Is there a bond in the 12oπ state of LiH³⁺?

An electron in ℝ³ has H = −½Δ − 3/r_A − 1/r_B in atomic units, with A and B fixed R apart. In ξ = (r_A+r_B)/R and η = (r_B−r_A)/R, the level that becomes 12o in the united atom, 12oπ, has axial angular momentum m = 1, no node in ξ and 10 nodes in η. With its energy E(R), does W = E + 3/R have a well, or dip under its limit at infinite R?

Bounds are rounded outwards (lower ones down, upper ones up), with the well's depth rounded down and distances after "good to" up. The percentage comes from the printed numbers.

The levels 2pπ, 3dπ, … differ only in η nodes and never cross. At large R the first 10 go to A's n = 2 to 9 and B's n = 2 to 3, so 12oπ ends at −9/200 on A, with n = 10 and parabolic numbers n₁ = 0, n₂ = 8. There W ≈ −0.04500 + 2/R − 40/R² − 4750/(3R³) (uncertified), which repels at long range through the charges 1 and 2 of the fragments.

With E = −2p²/R², 2r_Ar_B(H−E) is the sum of X = −∂(ξ²−1)∂ + 1/(ξ²−1) + p²(ξ²−1) − 4Rξ on ξ > 1 and Y = −∂(1−η²)∂ + 1/(1−η²) + p²(1−η²) − 2Rη on |η| < 1. X's lowest eigenvalue α and Y's eleventh β grow with p and cancel at the level, so 12oπ lies above a trial energy exactly when α + β > 0 there. On Laguerre and Legendre series, X and Y are diagonal plus a sum of squares. Dropping the squares beyond a cut gives exact floors under α and β, and zeroing the coefficients beyond it gives ceilings.
An uncertified scan of the curve suggests three distances, and their energies the trial value W = −0.0362, where p² = 1.5R + 0.0181R²:
R = 60, p² ≈ 155.16: α ≥ −212 and β ≥ 225, so α + β ≥ 13.
R = 80, p² ≈ 235.84: α ≤ −280.8 and β ≤ 280.1, so α + β ≤ −0.7.
R = 100, p² ≈ 331.00: α ≥ −350.5 and β ≥ 351.2, so α + β ≥ 0.7.
So W is under −0.0362 at 80 but above it at 60 and 100, and has a minimum between. Shorter cuts at N Laguerre and L Legendre terms show how many that takes:
N | L | W(60) ≥ | W(80) ≤ | W(100) ≥ | well? | time
2 | 14 | −0.06339 | −0.02591 | −0.15384 | undecided | 10 ms
2 | 16 | −0.04687 | −0.03084 | −0.11518 | undecided | 10 ms
3 | 18 | −0.02970 | −0.03411 | −0.07054 | undecided | 10 ms
3 | 20 | −0.02757 | −0.03582 | −0.05482 | undecided | 20 ms
3 | 23 | −0.02728 | −0.03649 | −0.03609 | yes | 20 ms
4 | 26 | −0.02669 | −0.03653 | −0.03596 | yes | 20 ms

Closer triples narrow it. W(86) is at least 8.7×10⁻⁵ under W(84) and 4.6×10⁻⁶ under W(88). W(86.8) is at least 8.4×10⁻⁷ under W(86.6) and 5.6×10⁻⁸ under W(87). W(86.88) is at least 7.8×10⁻⁹ under W(86.86) and 1.1×10⁻⁹ under W(86.9). So a minimum lies within 0.02 of 86.88, where W ≤ −0.03708.

Here are more enclosures along 12oπ. The kinetic energy T, and W's slope, which the virial theorem gives as −(W+T)/R from unrounded values, are uncertified.
R | E | W + 9/200 | T | slope
52 | [−0.0743, −0.0742] | [0.0283, 0.0285] | 0.0995 | −0.0016
70 | [−0.0765, −0.0764] | [0.0113, 0.0115] | 0.0655 | −0.00046
86 | [−0.0720, −0.0719] | [0.0078, 0.0080] | 0.0388 | −2.0×10⁻⁵
110 | [−0.0622, −0.0621] | [0.0100, 0.0102] | 0.0254 | 8.6×10⁻⁵
136 | [−0.0556, −0.0555] | [0.0114, 0.0116] | 0.0381 | −3.4×10⁻⁵
220 | [−0.0506, −0.0505] | [0.0080, 0.0082] | 0.0437 | −3.1×10⁻⁵

To cover the gaps between these points, note that the product RE falls as R grows, with slope −T. So a floor under E at R keeps W ≥ −0.04 inwards as far as (RE + 3)/(−0.04):
E(136) ≥ −0.0556 gives RW ≥ −4.5616, good to 115.
E(115) ≥ −0.0607 gives RW ≥ −3.9805, good to 100.
E(100) ≥ −0.066 gives RW ≥ −3.6, good to 90.
E(90) ≥ −0.0704 gives RW ≥ −3.336, good to 83.4.
E(83.4) ≥ −0.073 gives RW ≥ −3.0882, good to 77.3.
E(77.3) ≥ −0.0749 gives RW ≥ −2.78977, good to 69.8.
E(69.8) ≥ −0.0765 gives RW ≥ −2.3397, good to 59.
E(59) ≥ −0.0766 gives RW ≥ −1.5194, good to 38.
E(38) ≥ −0.0648 gives RW ≥ 0.5376, good to 0.
That is 9 steps. W ≥ −0.0377 takes 20 steps (0.4 s). W ≥ −0.03718 takes 47 steps (1.1 s).

So the least W for R ≤ 136 is in [−0.03718, −0.03708], a gap of 2.8% of the depth 0.00360 that comes next. Leaving the well outwards costs at least 0.00360 hartree, as W(136) ≥ −0.03348. Its bottom is at least 0.0078 above −9/200, so this well is only metastable.